Two-dimensional H₂⁺ at a bond length of 1.5 in a trap: a moment bootstrap for the energy, and which identities to add

An electron moves in the xz plane around two fixed nuclei on the z axis: A, of charge 1, at z = −0.75, and B, of charge 1, at z = 0.75. Its distances are a from A, b from B and r from the origin. A harmonic trap of frequency 4 is centred on the origin. E is the ground-state energy. In atomic units, without the constant Coulomb energy between A and B,
  H = −∇²/2 + V, with V = −1/a − 1/b + 8r².
A large variational calculation gives E ≈ 0.55689 (computed). The task is to prove a lower bound without a basis set.

Use the elliptic coordinates λ = 2(a + b)/3 and μ = 2(a − b)/3, and let p = λ² − μ², so that λ ≥ 1, −1 ≤ μ ≤ 1 and V = 9(−1 + λ² + μ²)/2 − 8λ/(3p). The lowest state is unique and has no nodes, so it is a function of λ and μ that is even in μ. With Δ = ∇²,
  |∇λ|² = 16(λ² − 1)/(9p), |∇μ|² = 16(1 − μ²)/(9p), ∇λ·∇μ = 0, Δλ = 16λ/(9p), Δμ = −16μ/(9p).

Let ψ be the lowest state, ⟨X⟩ the mean of X with weight |ψ|², and g = ∇ ln ψ. For any function f, ⟨f(H − E)⟩ = 0, which after integrating by parts reads
  ⟨f|g|²/2 + f(V − E) − Δf/4⟩ = 0.
For any vector field Y, integrating by parts gives
  ⟨Y·g + div Y/2⟩ = 0,
where div(h∇v) = ∇h·∇v + hΔv. Here Y and ∇f must stay bounded near the charges, have no jumps, and grow at most like a power, so that no boundary term is left. The bootstrap keeps a few of these identities, forgets that they come from a wave function, and allows any probability distribution of the configuration and of g that satisfies them. The bound is the lowest energy of any allowed distribution. An identity that this distribution already satisfies can't improve it alone. One that it violates may not either, if other distributions tie with it. To prove a bound, add the identities with multipliers, so that f and Y become sums. Completing the square in g gives
  ⟨f(V − E) − Δf/4 + div Y/2 − |Y|²/(2f)⟩ ≤ 0, provided that f ≥ 0.
So if the function in these brackets is nowhere negative with E₀ in place of E, then (E − E₀)⟨f⟩ ≥ 0, and E ≥ E₀. “Proved” means that this was verified rigorously for all configurations by Bernstein subdivision. Proved bounds are rounded down, and the gaps and their percentages come from the bounds and E as printed. Limits are for ε → 0⁺, and a vanishing probability can still add to a mean that is large there. The distributions are rounded, so they meet even the kept identities only to within about 3% of their terms.

Each round scans a list of 26 simple identities for single additions, taking each f with its matching Y. It also looks for groups, by adding all the identities up to some degree and, if they gain, dropping the least useful in turn. It sets aside additions that gain too little, are numerically doubtful, or would bring more than 6 new identities or 17 in all. Of the rest it keeps the one with the largest estimate of ln(old gap/new gap)/(n + 1), even if another has a better bound. Here n is the number of identities added, and the gap is to the computed E. Any other additions shown are picked afterwards, and only if their bounds are worse and don't nearly tie. The tests on the distributions also come afterwards, and play no part in the choice.

Start with (1) and (2):
  (1) f = 1: ⟨|g|²⟩/2 + 9⟨−1 + λ² + μ²⟩/2 − 8⟨λ/p⟩/3 − E = 0.
  (2) Y = ∇λ: ⟨∇λ·g⟩ + 8⟨λ/p⟩/9 = 0.
With f = 1 and Y = 3.1∇λ, E ≥ −2.8 is proved, which leaves a gap of 3.4 to the computed E.
The allowed distribution with the lowest energy is about this one (computed), which no wave function has:
  probability 1 at λ = 1.083, μ = 1 (on the axis, 0.062 from B), with g = −3.1∇λ

Round 1. Some of the candidate identities, tested on this distribution with E = −2.8:
  (3) Y = μ⁵∇μ: ⟨μ⁵∇μ·g⟩ + 40⟨μ⁴/p⟩/9 − 16⟨μ⁶/p⟩/3 = 0.
    Here the left side is 0 + 25.7 − 30.8 ≈ −5.1.
  (4) Y = λ∇λ: ⟨λ∇λ·g⟩ + 16⟨λ²/p⟩/9 − 8⟨1/p⟩/9 = 0.
    Here the left side is −6.0 + 12.1 − 5.1 ≈ 1.0.
  (5) f = λ: ⟨λ|g|²⟩/2 − 4⟨λ/p⟩/9 − 8⟨λ²/p⟩/3 + 9⟨λ(−1 + λ² + μ²)⟩/2 − E⟨λ⟩ = 0.
    Here the left side is 9.3 − 2.8 − 18.1 + 5.7 + 3.0 ≈ −2.9.
Adding identities to those kept so far would give (computed):
  (3): E ≥ −0.4
  (4): E ≥ −1.1
  (4) and (5): E ≥ −1.1
Keep (3). With f = 1 and Y = 2.7∇λ − μ⁵∇μ, E ≥ −0.43 is proved, which leaves a gap of 0.99.
The allowed distribution with the lowest energy is about this one (computed), which no wave function has:
  probability 1 at λ = 1.096, μ = 0 (in the midplane), with g = −2.7∇λ

Round 2. Some of the candidate identities, tested on this distribution with E = −0.43:
  (4) as above.
    Here the left side is −0.88 + 1.78 − 0.74 ≈ 0.16.
  (6) Y = μ∇μ: ⟨μ∇μ·g⟩ + 8⟨1/p⟩/9 − 16⟨μ²/p⟩/9 = 0.
    Here the left side is 0 + 0.740 + 0 ≈ 0.740.
Adding identities to those kept so far would give (computed):
  (4): E ≥ −0.15
  (6): E ≥ −0.21
  (4) and (6): E ≥ 0.30
Keep (4) and (6). With f = 1 and Y = (0.75 + 2λ)∇λ + (0.59μ − μ⁵)∇μ, E ≥ 0.3 is proved, which leaves a gap of 0.26.
The allowed distribution with the lowest energy is about this one (computed), which no wave function has:
  probability 0.73 at λ = 1.24, μ = 0 (in the midplane), with g = −3.23∇λ
  probability 0.14 at λ = 1, μ = 0.92 (between A and B, 0.060 from B), with g = −2.75∇λ + 0.12∇μ
  probability 0.13 at λ = 1, μ = 0 (between A and B, in the midplane), with g = −2.75∇λ

Round 3. Some of the candidate identities, tested on this distribution with E = 0.3:
  (7) f = μ²: ⟨μ²|g|²⟩/2 − 8⟨(1 − μ²)/p⟩/9 + 8⟨μ²/p⟩/9 − 8⟨λμ²/p⟩/3 + 9⟨μ²(−1 + λ² + μ²)⟩/2 − E⟨μ²⟩ = 0.
    Here the left side is 0.002 − 0.66 + 0.69 − 2.06 + 0.45 − 0.04 ≈ −1.62.
  (8) Y = μ²∇λ: ⟨μ²∇λ·g⟩ + 8⟨λμ²/p⟩/9 = 0.
    Here the left side is 0 + 0.686 ≈ 0.686.
  (9) Y = μ³∇μ: ⟨μ³∇μ·g⟩ + 8⟨μ²/p⟩/3 − 32⟨μ⁴/p⟩/9 = 0.
    Here the left side is 0.02 + 2.06 − 2.32 ≈ −0.24.
  (5) as above.
    Here the left side is 2.94 − 0.72 − 4.72 + 2.72 − 0.35 ≈ −0.13.
  (10) f = λ²: ⟨λ²|g|²⟩/2 − 8⟨(λ² − 1)/p⟩/9 − 8⟨λ²/p⟩/9 − 8⟨λ³/p⟩/3 + 9⟨λ²(−1 + λ² + μ²)⟩/2 − E⟨λ²⟩ = 0.
    Here the left side is 3.64 − 0.23 − 1.57 − 5.19 + 3.25 − 0.42 ≈ −0.52.
  (11) Y = λ²∇λ: ⟨λ²∇λ·g⟩ + 8⟨λ³/p⟩/3 − 16⟨λ/p⟩/9 = 0.
    Here the left side is −2.25 + 5.19 − 2.90 ≈ 0.04.
Adding identities to those kept so far would give (computed):
  (7) and (8): E ≥ 0.316
  (9): E ≥ 0.539
  (5): no gain (meaning under about 1% of what is left to gain)
  (10) and (11): E ≥ 0.308
Keep (9). With f = 1 and Y = (0.6667 + 2.04λ)∇λ + (0.915μ − 1.09μ³ − 0.15μ⁵)∇μ, E ≥ 0.5384 is proved, which leaves a gap of 0.018.
The allowed distribution with the lowest energy is about this one (computed), which no wave function has:
  probability 0.655 at λ = 1, μ = 0.35 (between A and B, 0.49 from B), with g = −2.71∇λ − 0.27∇μ
  probability 0.31 at λ = 1.243, μ = 0.92 (0.24 from B), with g = −3.2∇λ + 0.11∇μ
  probability 0.035 at λ = 1, μ = 0.92 (between A and B, 0.060 from B), with g = −2.71∇λ + 0.11∇μ

Round 4. Some of the candidate identities, tested on this distribution with E = 0.5384:
  (7) as above.
    Here the left side is 1.87 − 0.67 + 0.59 − 2.00 + 1.80 − 0.20 ≈ 1.39.
  (8) as above.
    Here the left side is −1.16 + 0.67 ≈ −0.49.
  (5) as above.
    Here the left side is 2.78 − 0.68 − 4.43 + 2.91 − 0.58 ≈ 0.00.
  (10) as above.
    Here the left side is 3.45 − 0.21 − 1.48 − 4.87 + 3.49 − 0.63 ≈ −0.25.
  (11) as above.
    Here the left side is −2.13 + 4.87 − 2.71 ≈ 0.03.
Adding identities to those kept so far would give (computed):
  (7) and (8): no gain
  (5): no gain
  (10) and (11): E ≥ 0.5426
Keep (10) and (11). Leaving one of them out would give, for example (computed):
  (10) alone: no gain
With f = 1 + 0.01λ² and Y = (0.7959 + 1.79λ + 0.16λ²)∇λ + (0.926μ − 1.1μ³ − 0.145μ⁵)∇μ, E ≥ 0.5422 is proved, which leaves a gap of 0.015.
One more round was tried, but did not end in a better proved bound.

With 8 identities, the gap is 0.44% of the first one.